The saturation field of the spin-½ Heisenberg two-leg ladder with ring exchange

Each cell n ∈ ℤ has spins aₙ and bₙ of length ½ (ħ = 1), and

H = H₀ − h Sᶻ_total, with H₀ = Σₙ [aₙ·aₙ₊₁ + bₙ·bₙ₊₁ + aₙ·bₙ − 0.2 R(aₙ, bₙ, bₙ₊₁, aₙ₊₁)],

where R is the cyclic permutation of four spins plus its inverse. Bracket h_sat, the least h at which the polarized state is a ground state.

Bounds and percentage ranges are rounded outwards (lower ends down, upper ends up). Excesses come from the printed numbers.

The polarized state has ⟨H₀⟩ = 3 × 1/4 − 0.2 × 2 = 0.35 per cell. A magnon (one spin lowered by a step) of momentum k costs an eigenvalue of h + T, where the Hermitian matrix T has

T_aa = −0.7 + 0.6 cos k, T_bb = −0.7 + 0.6 cos k, T_ab = 0.1.

With u = cos k, det(h + T) = (h + 0.6u − 0.8)(h + 0.6u − 0.6). This is h(h − 0.2) at k = 0 and (h − 1.4)(h − 1.2) at k = π. Over all k, the largest root in h occurs at k = π. Below it a magnon lowers the energy, so h_sat ≥ h₁ = 1.4, where det(h + T) = 0.36(u + 1)(u + 4/3).

N magnons that change H₀ by E prove h_sat ≥ −E/N. On Bloch sums of the magnon pairs a₁b₁, a₁a₂, a₁b₂ and b₁a₂ with momentum 0, H₀ changes by [[−1.2, −0.4, 1, 1], [−0.4, −0.8, 0.3, 0.3], [1, 0.3, −1.8, −0.4], [1, 0.3, −0.4, −1.8]], with lowest level at most −3.3317, so h_sat ≥ 1.6658, above h₁. Each row below limits the span from the first magnon to the last, in sites ordered a₁, b₁, a₂, …, which cramps the larger N.

N | greatest span | states | momentum | mean span | h_sat ≥ | above h₁?
2 | 48 | 96 | 0 | 1.9 | 1.7939 | yes
3 | 24 | 552 | π | 5.6 | 1.7178 | yes
4 | 16 | 1120 | 0 | 9.1 | 1.7815 | yes
5 | 12 | 990 | π | 9.2 | 1.7274 | yes
6 | 12 | 1584 | 0 | 10.2 | 1.6865 | yes

The two magnons favour a₁b₂ (29%), b₁a₂ (29%) and a₁b₁ (27%), with the rest spread over other configurations. A matrix-product state of bond dimension 16 has ⟨H₀⟩ ≤ −0.87570 and ⟨Sᶻ⟩ ≥ 0.31714 per cell, which gives h_sat ≥ (0.35 + 0.87570)/(1 − 0.31714) ≥ 1.7949.

From above, H is the sum of the translates of

K = a₁·a₂ + b₁·b₂ + (1/2) (a₁·b₁ + a₂·b₂) − (1/5) R(a₁, b₁, b₂, a₂) − h[(1/2) (aᶻ₁ + aᶻ₂ + bᶻ₁ + bᶻ₂)],

whose polarized state lies below all its states with 1, 2, 3 and 4 magnons beyond h ≈ 1.400, 2.329, 0.467 and 0.000, so h_sat ≤ 2.329. Longer runs of sites, and added terms that cancel between translates, give these upper bounds:

best cluster tried of each length | equal shares | best terms added | excess over 1.7949 | time
a₁…b₂ | 2.329 | 2.329 | 30% | 0.05 s
a₁…a₃ | 2.503 | 2.066 | 15% | 0.07 s
a₁…b₃ | 2.192 | 1.943 | 8.3% | 0.09 s
a₁…a₄ | 2.237 | 1.868 | 4.1% | 0.2 s
a₁…b₄ | 2.100 | 1.845 | 2.8% | 0.3 s
a₁…a₅ | 2.123 | 1.820 | 1.4% | 3 s

So 1.7949 ≤ h_sat ≤ 1.820, which exceeds h₁ by 28.2 to 30.0%. The lower bound comes from the matrix-product state, and the upper from the row a₁…a₅, by separate certificates that are not printed.

With coupling g on R(aₙ, bₙ, bₙ₊₁, aₙ₊₁), and 2, 3 and 4 magnons kept within spans of only 32, 16 and 10 sites, which can understate or hide their binding:

g | h₁ | reached at | from 2 to 4 magnons | best upper bound on a₁…b₄
−0.1 | 2.2 | k = π | no clear gain | 2.2176
−0.3 | 0.8 | k = π | 1.5409 (N = 2) | 1.7098
−0.4 | 0.4 | k = π | 1.3407 (N = 4) | 1.6475